Hydrogen at the focus of a hard half spheroid

Let r₁ and r₂ be the distances from z = −1 and z = 1 on the axis. An electron is kept to r₁ + r₂ < 4 and z > 0, with ψ = 0 on the boundary and H = −½∇² − 1/r₂, in atomic units. Enclose E, the lowest level with L_z = 0, in the 3D continuum.

Bounds are rounded outwards (lower ones down, upper ones up), as are the least and greatest ratios before they are added. Gaps come from the printed numbers.

Removing the wall gives E ≥ −1/2. The ball of radius 1 about the nucleus fits inside, so a local-energy bound in it gives E ≤ 2.374. The ball of radius 2 contains the cavity, so a local-energy bound in it gives E ≥ −0.1251.

With ξ, η = (r₁ ± r₂)/2 and ψ = f(ξ)g(η), 2r₁r₂(H − ε)ψ/ψ = α(ξ) + β(η), where
  αf = (1 − ξ²)f″ − 2ξf′ − (2εξ² + 2ξ)f,
  βg = (η² − 1)g″ + 2ηg′ + (2εη² − 2η)g.
For positive f and g that vanish at the wall, min α + min β ≥ 0 proves E ≥ ε, and max α + max β ≤ 0 proves E ≤ ε, since (H − ε)ψ/ψ then has one sign (Barta). Put ξ = 1 + t in f and η = 1 − t in g, with derivatives in t from now on. When a quotient's numerator and denominator are expanded in t^j(1 − t)^(n − j), it is a weighted mean of the ratios of their coefficients.

At ε = 0.94:
  αf = −(2t + t²)f″ − (2 + 2t)f′ − (3.88 + 5.76t + 1.88t²)f, and a finite α needs f″(1) = −(4/3)f′(1),
  f = (1 − t)(85 − 12t − 22t² + 6t³) = 85 − 97t − 10t² + 28t³ − 6t⁴,
  α = (−135.8 + 24.96t + 18.68t² + 6t³ + 6.8t⁴ − 11.28t⁵)/(85 − 12t − 22t² + 6t³),
  with ratios −135.8/85 ≈ −1.5976, −654.04/413 ≈ −1.5836, −1239.48/780 ≈ −1.5891, −1146.2/718 ≈ −1.5964, −504.32/323 ≈ −1.5614, −90.64/57 ≈ −1.5902.
  βg = −(2t − t²)g″ − (2 − 2t)g′ − (0.12 + 1.76t − 1.88t²)g, and a finite β needs g″(1) = 0,
  g = (1 − t)(29 + 4t − 5t² + 3t³ − 2t⁴ + t⁵) = 29 − 25t − 9t² + 8t³ − 5t⁴ + 3t⁵ − t⁶,
  β = (46.52 + 20.48t − 77.92t² + 145.96t³ − 134.44t⁴ + 51.04t⁵ − 5.52t⁶ + 1.88t⁷)/(29 + 4t − 5t² + 3t³ − 2t⁴ + t⁵),
  with ratios 46.52/29 ≈ 1.6041, 346.12/207 ≈ 1.6721, 1021.88/628 ≈ 1.6272, 1691.76/1053 ≈ 1.6066, 1708/1055 ≈ 1.6190, 1028.4/632 ≈ 1.6272, 336/210 ≈ 1.6000, 48/30 ≈ 1.6000.
Since −1.598 + 1.600 > 0, E ≥ 0.94.

At ε = 1:
  αf = −(2t + t²)f″ − (2 + 2t)f′ − (4 + 6t + 2t²)f,
  f = (1 − t)(40 − 5t − 11t² + 3t³) = 40 − 45t − 6t² + 14t³ − 3t⁴,
  α = (−70 + 8t + 6t² + 4t³ + 4t⁴ − 6t⁵)/(40 − 5t − 11t² + 3t³),
  with ratios −70/40 ≈ −1.7500, −342/195 ≈ −1.7538, −662/369 ≈ −1.7940, −630/340 ≈ −1.8529, −288/153 ≈ −1.8824, −54/27 ≈ −2.0000.
  βg = −(2t − t²)g″ − (2 − 2t)g′ − (2t − 2t²)g,
  g = (1 − t)(20 + 3t − 2t² − t³ + t⁴) = 20 − 17t − 5t² + t³ + 2t⁴ − t⁵,
  β = (34 + 26t² − 50t³ + 28t⁴ − 4t⁵ + 2t⁶)/(20 + 3t − 2t² − t³ + t⁴),
  with ratios 34/20 ≈ 1.7000, 204/123 ≈ 1.6585, 536/313 ≈ 1.7125, 734/421 ≈ 1.7435, 544/316 ≈ 1.7215, 210/126 ≈ 1.6667, 36/21 ≈ 1.7143.
Since −1.750 + 1.744 < 0, E ≤ 1.

Polynomials fitted to flatten α and β do better, and are checked exactly. Numerical solutions guide the fits and each ε. The ranges are taken at ε ≈ E, and gaps are relative to the rise 1.46 above the free level. Degree 2 gave no enclosure.
degree | range of α | range of β | lower | upper | relative gap | seconds
3 | 0.76 | 0.51 | 0.64 | 1.54 | 0.62 | 0.2
4 | 0.0055 | 0.13 | 0.925 | 0.996 | 0.049 | 0.1
6 | 7.6e-5 | 0.0046 | 0.9577 | 0.9603 | 0.0018 | 0.1
8 | 1.5e-6 | 1.9e-4 | 0.95891 | 0.95902 | 7.5e-5 | 0.2
11 | 1.8e-9 | 1.3e-6 | 0.95896608 | 0.95896680 | 4.9e-7 | 0.2
15 | 2.5e-13 | 1.6e-9 | 0.95896644022 | 0.95896644107 | 5.8e-10 | 0.2
α and β approach the separation constants −1.649 and 1.649 (uncertified).

Scaling the wall and both foci together:
focus's z | lower | upper
0.7 | 3.19422 | 3.19423
0.9 | 1.43824 | 1.43825
1 | 0.95896 | 0.95897
1.4 | 0.04685 | 0.04686